Two-electron density-matrix bounds for cyanogen iodide (ICN), (8e, 8o)

The model geometry is linear, with these bond lengths in Å: C–I 2.00; C–N 1.16. H is the Coulomb Hamiltonian of 8 electrons in the 8 natural orbitals of a ¹A₁ CASSCF/def2-SVP (core potential on I) solution, with 15 inner orbitals (8 a₁, 1 a₂, 3 b₁, 3 b₂) kept full. This finite model is defined by its integrals in double precision, and its lower bounds say nothing about the continuum.

Orbitals (C2v labels; main atomic weights):
1 (a₁): σ(C–N); N 2p 58%, C 2s 21%
2 (a₁): σ(C–I); I 5p 44%, C 2p 29%
3 (b₁), 4 (b₂): π(C–N); N 2p 52%, C 2p 47%
5 (b₁), 6 (b₂): π*(C–N); C 2p 50%, N 2p 47%
7 (a₁): σ*(C–I); I 5p 44%, C 2s 36%
8 (a₁): σ*(C–N); C 2p 36%, N 2p 20%, N 2s 20%

The determinant Φ with occupations |22220000⟩ lies at −388.8539 hartree. E is H's lowest singlet eigenvalue, in millihartree (mEh) from there, and −E will be called the correlation energy. How closely does each positivity condition bound E, and what does it forbid?

Energy bounds are rounded outwards (lower ones down, upper ones up). The gaps and percentages that follow come from the printed numbers, and are rounded down where marked ≥.

⟨H⟩ is linear in the one- and two-electron density matrices (the moments), so its minimum under conditions that every state obeys is a lower bound, here certified in interval arithmetic. The minimizing moments are called the optimum. With annihilators a, occupations n = a†a and their total N, ⟨B†B⟩ ≥ 0 for any linear combination B of monomials aa (D), a†a† (Q) or a†a (G). For aaa (T1) or a†aa (T2), the three-electron terms cancel in ⟨B†B + BB†⟩ ≥ 0. The moments are spin-invariant, and obey the sum rules ⟨X(N − 8)⟩ = ⟨XS_z⟩ = 0 for X = 1 or a†a. So the 8 electrons form 10 singlet and 18 triplet pairs, as do the 8 holes. The 352 distinct moments fill blocks of these sizes.
operators | A₁ | A₂ | B₁ | B₂
D, Q, spin 0 | 16 | 4 | 8 | 8
D, Q, spin 1 | 8 | 4 | 8 | 8
G, spin 0 | 24 | 8 | 16 | 16
G, spin 1 | 24 | 8 | 16 | 16
T1, spin 1/2 | 52 | 32 | 42 | 42
T1, spin 3/2 | 12 | 16 | 14 | 14
T2, spin 1/2 | 160 | 96 | 128 | 128
T2, spin 3/2 | 64 | 48 | 56 | 56

H couples Φ by V = 252 mEh to a function with occupations |22111100⟩ that lies Δ = 1227 above it, so those two alone reach about Δ/2 − √(V² + Δ²/4) = −50. Full CI (492 ¹A₁ functions) gives a state Ψ with the leading weights |22220000⟩ 0.915, |22111100⟩ 0.018, |22022000⟩ 0.015, |22200200⟩ 0.015, |20220020⟩ 0.0092, |12121001⟩ 0.0037 and occupations 1.980, 1.968, 1.936, 1.936, 0.064, 0.064, 0.034, 0.017. Ψ proves E ≤ −150.528 and is numerically exact, so a lower bound's gap to that is its own slack. Among cheaper upper bounds, CISD (51 functions) gives −138.6, CISDT (159 functions) gives −138.9 and CISDTQ (333 functions) gives −150.13.

In the ladder, Pauli caps each spin orbital at one electron. An eigenvalue is the least value of a condition's mean square over B with coefficients of norm 1, and the last column has those below −10⁻⁵ of the next two conditions, at each optimum.
conditions | E ≥ | gap | gap over −E | seconds | eigenvalues
D | −4676 | 4525.472 | 3006% | 0.04 | Q −3.0, G −12
D+Pauli | −2912 | 2761.472 | 1835% | 0.04 | Q −1.0, G −4.8
DQ | −988 | 837.472 | 556% | 0.05 | G −1.9, T1 −0.32
DG | −171.7 | 21.172 | 14% | 0.06 | Q −0.052, T1 −0.048
DQG | −165.52 | 14.992 | 10% | 0.08 | T1 −0.0087, T2 −0.012
DQG+T1 | −156.31 | 5.782 | 3.8% | 0.2 | T2 −0.0028
DQG+T2 | −151.526 | 0.998 | 0.66% | 1.2 | –
DQG+T1+T2 | −151.526 | 0.998 | 0.66% | 1.3 | –

D alone lets orbital 2 [σ(C–I)] hold 3.90 electrons, and Pauli closes 39% of the D gap.

The D+Pauli optimum violates Q, for example on orbital 2 [σ(C–I)]. For B = a†₂↑a†₂↓, B†B = (1−n₂↑)(1−n₂↓) = 1 − n₂↑ − n₂↓ + n₂↑n₂↓ has the mean 0.013 in Ψ, but −0.874 in that optimum. In all, Q closes 70% of the D+Pauli gap. Imposing this inequality alone gives E ≥ −2687, or 12% of the gain from Q.

The DQ optimum violates G, for example on orbitals 1 [σ(C–N)] and 2 [σ(C–I)]. For B = a†₁↑a₂↓, B†B = (1−n₁↑)n₂↓ = n₂↓ − n₁↑n₂↓ has the mean 0.009 in Ψ, but −0.193 in that optimum. In all, G closes 98% of the DQ gap. Imposing this inequality alone gives E ≥ −986, or 0.2% of the gain from G. All of G on these 2 orbitals gives E ≥ −977, or 1.3% of that gain.

The DG optimum violates Q, for example on orbitals 3 [π(C–N)] and 5 [π*(C–N)]. Take B₁ = a†₅↑a†₅↓ and B₂ = a†₃↑a†₃↓.
rounded mean of | Ψ | DG
B₁†B₁ = (1−n₅↑)(1−n₅↓) = 1 − n₅↑ − n₅↓ + n₅↑n₅↓ | 0.954 | 0.954
B₂†B₂ = (1−n₃↑)(1−n₃↓) = 1 − n₃↑ − n₃↓ + n₃↑n₃↓ | 0.018 | 0.016
B₁†B₂ = a₅↓a₅↑a†₃↑a†₃↓ = a†₃↑a†₃↓a₅↓a₅↑ | −0.126 | −0.144
In the last column the cross term's size exceeds the Cauchy–Schwarz limit √(0.954×0.016) = 0.124. For B = B₁ + 6B₂, ⟨B†B⟩ = 0.954 + 36×0.016 − 12×0.144 = −0.198, against 0.090 in Ψ. In all, Q closes 29% of the DG gap. Imposing this 2×2 block alone gains next to nothing. All of Q on these 2 orbitals gains next to nothing.

The DQG optimum violates T1, for example on orbitals 2 [σ(C–I)], 5 [π*(C–N)], 7 [σ*(C–I)] and 8 [σ*(C–N)]. Take B₁ = a₈↑a₅↑a₂↑ and B₂ = a₇↑a₅↑a₂↑ (braces are anticommutators).
rounded mean of | Ψ | DQG
{B₁†, B₁} = n₂↑n₅↑n₈↑ + (1−n₂↑)(1−n₅↑)(1−n₈↑) = 1 − n₂↑ − n₅↑ − n₈↑ + n₂↑n₅↑ + n₂↑n₈↑ + n₅↑n₈↑ | 0.0132 | 0.0087
{B₂†, B₂} = n₂↑n₅↑n₇↑ + (1−n₂↑)(1−n₅↑)(1−n₇↑) | 0.0030 | 0.0007
{B₁†, B₂} = [n₂↑n₅↑ − (1−n₂↑)(1−n₅↑)]a†₈↑a₇↑ = −(1 − n₂↑ − n₅↑)a†₈↑a₇↑ | 0.0047 | 0.0052
In the last column the cross term's size exceeds the Cauchy–Schwarz limit √(0.0087×0.0007) = 0.0025. For B = B₁ − 2B₂, ⟨B†B + BB†⟩ = 0.0087 + 4×0.0007 − 4×0.0052 = −0.0093, against 0.0064 in Ψ. In all, T1 closes 61% of the DQG gap. Imposing this 2×2 block alone gives E ≥ −165.44, or 0.9% of the gain from T1. All of T1 on these 4 orbitals gives E ≥ −165.03, or 5.3% of that gain.

The DQG optimum violates T2, for example on orbitals 2 [σ(C–I)], 3 [π(C–N)], 5 [π*(C–N)] and 7 [σ*(C–I)]. Take B₁ = a†₃↓a₅↓a₂↑ and B₂ = a†₂↓a₇↓a₂↑.
rounded mean of | Ψ | DQG
{B₁†, B₁} = n₂↑(1−n₃↓)n₅↓ + (1−n₂↑)n₃↓(1−n₅↓) = n₃↓ − n₂↑n₃↓ + n₂↑n₅↓ − n₃↓n₅↓ | 0.0418 | 0.0377
{B₂†, B₂} = n₂↑(1−n₂↓)n₇↓ + (1−n₂↑)n₂↓(1−n₇↓) | 0.0035 | 0.0001
{B₁†, B₂} = −[n₂↑ + (1−n₂↑)]a†₂↓a†₅↓a₇↓a₃↓ = −a†₂↓a†₅↓a₇↓a₃↓ | 0.0078 | 0.0098
In the last column the cross term's size exceeds the Cauchy–Schwarz limit √(0.0377×0.0001) = 0.0019. For B = B₁ − 3B₂, ⟨B†B + BB†⟩ = 0.0377 + 9×0.0001 − 6×0.0098 = −0.0202, against 0.0265 in Ψ. In all, T2 closes 93% of the DQG gap. Imposing this 2×2 block alone gives E ≥ −165.22, or 2.1% of the gain from T2. All of T2 on these 4 orbitals gives E ≥ −164.80, or 5.1% of that gain.

T2 closes 83% of the DQG+T1 gap. Its eigenvalue −0.0028 at that optimum belongs to B = 0.54 n₆↑a₄↑ − 0.34 a†₅↑a₆↑a₃↑ + 0.33 n₆↓a₄↑ + 0.21 a†₆↓a₆↑a₄↓ − 0.20 a†₅↓a₆↑a₃↓ + …

The optima's moments, here and above, are uncertified. In this selection, n with no arrow counts both spins, and S is an orbital's spin.
rounded mean of | Ψ | DQG+T1+T2 | DQG+T1 | DQG | DQ
n₁ | 1.980 | 1.980 | 1.979 | 1.977 | 1.705
n₂ | 1.968 | 1.967 | 1.966 | 1.961 | 1.704
n₃, n₄ | 1.936 | 1.935 | 1.930 | 1.927 | 1.705
n₅, n₆ | 0.064 | 0.066 | 0.069 | 0.073 | 0.295
n₇ | 0.034 | 0.035 | 0.039 | 0.041 | 0.296
n₈ | 0.017 | 0.017 | 0.018 | 0.021 | 0.295
a†₅↑a†₅↓a₃↓a₃↑ | −0.126 | −0.127 | −0.131 | −0.131 | −0.409
a†₇↑a†₇↓a₂↓a₂↑ | −0.098 | −0.098 | −0.099 | −0.105 | −0.110
a†₈↑a†₈↓a₁↓a₁↑ | −0.036 | −0.036 | −0.041 | −0.054 | −0.109
S₃·S₅ | −0.015 | −0.014 | −0.016 | −0.015 | 0.000
S₃·S₄ | −0.007 | −0.008 | −0.009 | −0.011 | 0.051

So −151.526 ≤ E ≤ −150.528. CISD provably holds at least 138.6/165.52 ≥ 83.7% of the correlation energy by DQG, and 138.6/151.526 ≥ 91.4% by DQG+T1+T2.